Bounds from concavity in the ionic Hubbard model on the trimerized chain at n = 1

Spin-½ electrons move on an infinite one-dimensional lattice with sites A, B, C, D, E and F in each cell. Each cell's bonds, with the far end's cell offset in brackets, are of three types:
  α (in trimers): A–B, B–C, with t = 1
  β (in trimers): D–E, E–F, with t = 1
  γ (between trimers): C–D, F–A(1), with t = 0.3
Each site has two bonds.

  H = −Σ_bonds t T_ij + Σ_sites [(U/2) q_i² + ε q_i],

with T_ij = Σ_σ (c†_iσ c_jσ + h.c.) and q_i = n_i − 1. Here U = 10; ε = −2 on A, C and E; ε = 2 on B, D and F. There is n = 1 electron per site, and e is the ground-state energy per site. What do energy bounds at other values of U prove about w = ⟨∂H/∂U⟩ per site, in any ground state at U = 10?

Bounds on e and w are rounded outwards (lower ones down, upper ones up). Gaps come from the printed numbers.

Here w = (1/6)⟨q_i² on A and C⟩ + (1/12)⟨q_i² on B⟩ + (1/6)⟨q_i² on D and F⟩ + (1/12)⟨q_i² on E⟩, averaged over equivalent terms. The ground state at U = 10 is a trial state at any other U, so e(U) ≤ e(10) + (U − 10)w. A lower bound at a larger U therefore limits w from below, and one at a smaller U from above.

Lower bounds come from Anderson's argument. In a symmetry-averaged state equivalent terms have equal means, so one cell of H − μ Σ q_i has the same mean as any cluster operator h with the same total coefficient for each type of term. That mean is at least the lowest level of h over all particle numbers. The equivalent sites are A ~ C and D ~ F. The coefficients are optimized on the sites B0 C0 D0 E0, and then on B0 C0 D0 E0 F0 A1 B1, in 0.5 s a point. Sites are named by position, so B1 is site B of cell 1. Upper bounds are from matrix-product states of bond dimension up to 56. The gap between the two is given relative to the energy that the upper bound gains over uncorrelated sites, filled at random so as to minimize just the on-site terms. These have energy 0.

At U = 10, with sites numbered from 1 as listed, the coefficients on four sites, at μ = 0, round to
  h = −2 T_12 − 2 T_34 − 0.6 T_23 + 10 q_2² + 5 q_1² + 10 q_3² + 5 q_4² − 4 q_2 + 2 q_1 + 4 q_3 − 2 q_4.
With 0, 1, 2, … electrons the lowest levels are about 30.00, 15.60, 7.03, 1.46, −2.322, 1.46, 7.03, 15.60, 30.00. The proved minimum gives e ≥ −2.3216/6 ≥ −0.387.

At U = 20, the coefficients on four sites, at μ = 0, round to
  h = −2 T_12 − 2 T_34 − 0.6 T_23 + 20 q_2² + 10 q_1² + 20 q_3² + 10 q_4² − 4 q_2 + 2 q_1 + 4 q_3 − 2 q_4.
The levels are about 60.00, 35.71, 18.89, 7.20, −1.100, 7.20, 18.89, 35.71, 60.00. The proved minimum gives e ≥ −1.0996/6 ≥ −0.184.

The table's other lower bounds, including all those on 7 sites, come from separate certificates that are not shown. Unless stated otherwise, what follows uses the better lower bound in each row.
U | lower bound, 4 sites | lower bound, 7 sites | upper bound | gap
0 | −2.415 | −2.320 | – | –
2.5 | −1.467 | −1.326 | – | –
5 | −0.843 | −0.682 | −0.551 | 24%
7.5 | −0.537 | −0.407 | – | –
10 | −0.387 | −0.290 | −0.229 | 27%
15 | −0.249 | −0.188 | – | –
20 | −0.184 | −0.141 | −0.105 | 34%
30 | −0.121 | −0.094 | – | –
40 | −0.091 | −0.071 | – | –

The chords from U = 10 are:
  to 0: w ≤ (−0.229 + 2.320)/10 ≤ 0.210
  to 2.5: w ≤ (−0.229 + 1.326)/7.5 ≤ 0.147
  to 5: w ≤ (−0.229 + 0.682)/5 ≤ 0.091
  to 7.5: w ≤ (−0.229 + 0.407)/2.5 ≤ 0.072
  to 15: w ≥ (−0.188 + 0.229)/5 ≥ 0.008
  to 20: w ≥ (−0.141 + 0.229)/10 ≥ 0.008
  to 30: w ≥ (−0.094 + 0.229)/20 ≥ 0.006
  to 40: w ≥ (−0.071 + 0.229)/30 ≥ 0.005
So 0.008 ≤ w ≤ 0.072, from U = 20 and 7.5. The trial state has 0.027 (uncertified). With four sites the range is 0.005 to 0.123.

At U = 5 the best chords go to 7.5 and 2.5: w ≥ (−0.407 + 0.551)/2.5 ≥ 0.057 and w ≤ (−0.551 + 1.326)/2.5 ≤ 0.310, against 0.156 in the trial state.
At U = 20 the best chords go to 40 and 15: w ≥ (−0.071 + 0.105)/20 ≥ 0.001 and w ≤ (−0.105 + 0.188)/5 ≤ 0.017, against 0.006 in the trial state.
Thus w falls by at least 0.04 from U = 5 to 20. Concavity also fills in the table: e(12.5) is at least the average of −0.290 and −0.188, so at least −0.239, and at most −0.229 + 2.5 × (0.072) ≤ −0.049.